20 free fermions in a polyomino of 14 squares

· · A B ·
· C D E ·
F G H I ·
J K L M N

A to N are unit squares. Spinless fermions fill the lowest 20 levels λₙ of the continuum −∇² in their union, which has hard walls. Bound each level and the total energy. Which level is sin πx sin πy?

Bounds are rounded outwards (lower ones down, upper ones up). Gaps and percentages come from the printed bounds.

With area 14, the Li–Yau bound on the sum is 2π×20²/14 ≥ 179.5. Cutting the region into rectangles, and freeing each side that isn't entirely wall, lowers every level. A rectangle's levels are π² times the sum of (half-waves/length)² along x and y:

piece | size | hard on | levels/π²
ABDE | 2×2 | right, top | (1/4)² + (1/4)² = 1/8; (1/4)² + (3/4)² = 5/8; (3/4)² + (1/4)² = 5/8; (3/4)² + (3/4)² = 9/8; (1/4)² + (5/4)² = 13/8; (5/4)² + (1/4)² = 13/8; too high: (3/4)² + (5/4)² = 17/8
C | 1×1 | left, top | (1/2)² + (1/2)² = 1/2; too high: (1/2)² + (3/2)² = 5/2
FGHIJKLM | 4×2 | left, bottom | (1/8)² + (1/4)² = 5/64; (3/8)² + (1/4)² = 13/64; (5/8)² + (1/4)² = 29/64; (1/8)² + (3/4)² = 37/64; (3/8)² + (3/4)² = 45/64; (7/8)² + (1/4)² = 53/64; (5/8)² + (3/4)² = 61/64; (7/8)² + (3/4)² = 85/64; (9/8)² + (1/4)² = 85/64; (1/8)² + (5/4)² = 101/64; (3/8)² + (5/4)² = 109/64; (9/8)² + (3/4)² = 117/64; too high: (5/8)² + (5/4)² = 125/64
N | 1×1 | right, bottom, top | (1/2)² + 1 = 5/4; too high: (3/2)² + 1 = 13/4

Hard partitions raise every level:

piece | size | levels/π²
AB | 2×1 | (1/2)² + 1 = 5/4; 1 + 1 = 2; too high: (3/2)² + 1 = 13/4
CDEGHIKLM | 3×3 | (1/3)² + (1/3)² = 2/9; (1/3)² + (2/3)² = 5/9; (2/3)² + (1/3)² = 5/9; (2/3)² + (2/3)² = 8/9; (1/3)² + 1 = 10/9; 1 + (1/3)² = 10/9; (2/3)² + 1 = 13/9; 1 + (2/3)² = 13/9; (1/3)² + (4/3)² = 17/9; (4/3)² + (1/3)² = 17/9; 1 + 1 = 2; (2/3)² + (4/3)² = 20/9; (4/3)² + (2/3)² = 20/9; 1 + (4/3)² = 25/9; (4/3)² + 1 = 25/9; too high: (1/3)² + (5/3)² = 26/9
FJ | 1×2 | 1 + (1/2)² = 5/4; 1 + 1 = 2; too high: 1 + (3/2)² = 13/4
N | 1×1 | 1 + 1 = 2; too high: 1 + 2² = 5

Crouzeix–Raviart levels μₙ on triangles of diameter at most h give 1/λₙ ≤ 1/μₙ + (0.1893h)² (Liu). This proves λ₂₃ ≥ 26.2, which lets the Lehmann–Goerisch method turn 22 piecewise polynomial Ritz functions into lower bounds. Level by level, there are four lower bounds and two upper ones:

n | ≥ cut | ≥ enclosing 5×4 box | ≥ Liu | ≥ Lehmann | ≤ Ritz | ≤ partitioned
1 | 0.77 | 1.01 | 1.75 | 1.7611 | 1.7612 | 2.20
2 | 1.23 | 2.19 | 3.57 | 3.5918 | 3.5919 | 5.49
3 | 2.00 | 2.86 | 4.48 | 4.5246 | 4.5248 | 5.49
4 | 4.47 | 4.04 | 6.01 | 6.0492 | 6.0493 | 8.78
5 | 4.93 | 4.16 | 7.29 | 7.3449 | 7.3450 | 10.97
6 | 5.70 | 5.94 | 8.19 | 8.2982 | 8.2983 | 10.97
7 | 6.16 | 6.02 | 9.89 | 10.0024 | 10.0025 | 12.34
8 | 6.16 | 6.93 | 10.76 | 10.8750 | 10.8752 | 12.34
9 | 6.93 | 7.13 | 11.95 | 12.1117 | 12.1118 | 14.26
10 | 8.17 | 8.78 | 12.46 | 12.6202 | 12.6203 | 14.26
11 | 9.40 | 9.10 | 12.82 | 12.9781 | 12.9782 | 18.65
12 | 11.10 | 10.26 | 15.02 | 15.2476 | 15.2478 | 18.65
13 | 12.33 | 10.48 | 15.88 | 16.1269 | 16.1271 | 19.74
14 | 13.10 | 11.44 | 16.94 | 17.2013 | 17.2018 | 19.74
15 | 13.10 | 11.86 | 17.29 | 17.5502 | 17.5506 | 19.74
16 | 15.57 | 12.33 | 19.35 | 19.7391 | 19.7393 | 19.74
17 | 16.03 | 13.42 | 19.43 | 19.8078 | 19.8091 | 21.94
18 | 16.03 | 14.82 | 20.47 | 20.8454 | 20.8465 | 21.94
19 | 16.80 | 15.42 | 22.79 | 23.2954 | 23.3011 | 27.42
20 | 18.04 | 15.81 | 23.43 | 23.9593 | 23.9672 | 27.42

Below, bracketing sums the cut and partitioned columns, and the finer Liu row and the last row sum theirs. The other rows are separate runs. Rows with a polynomial degree use Lehmann–Goerisch and Ritz, on meshes that are plain or graded towards the re-entrant corners. Liu's totals are compared with the last upper bound.

method | size | total ≥ | total ≤ | gap/upper | time
bracketing | 4 and 4 pieces | 188 | 313 | 40% | –
Liu, h = 0.50 | 318 edges | 212.1 | – | 20% | 50 ms
Liu, h = 0.13 | 5304 edges | 259.7 | – | 1.6% | 0.7 s
degree 2 | 95 functions | no bound, as Ritz value 22 is 28.49 | 289.1 | – | 6 ms
degree 3 | 226 functions | 254 | 266 | 4.5% | 20 ms
degree 3, graded | 532 functions | 257.0 | 265.1 | 3.1% | 50 ms
degree 5, graded | 2396 functions | 263.930 | 263.949 | 0.0072% | 0.2 s

The function sin πx sin πy vanishes on every grid line, so 2π² = 19.739… is an exact level. Only the enclosure of λ₁₆ contains it, so it is that level, and simple. It has 14 nodal domains, where Courant's theorem allows 16.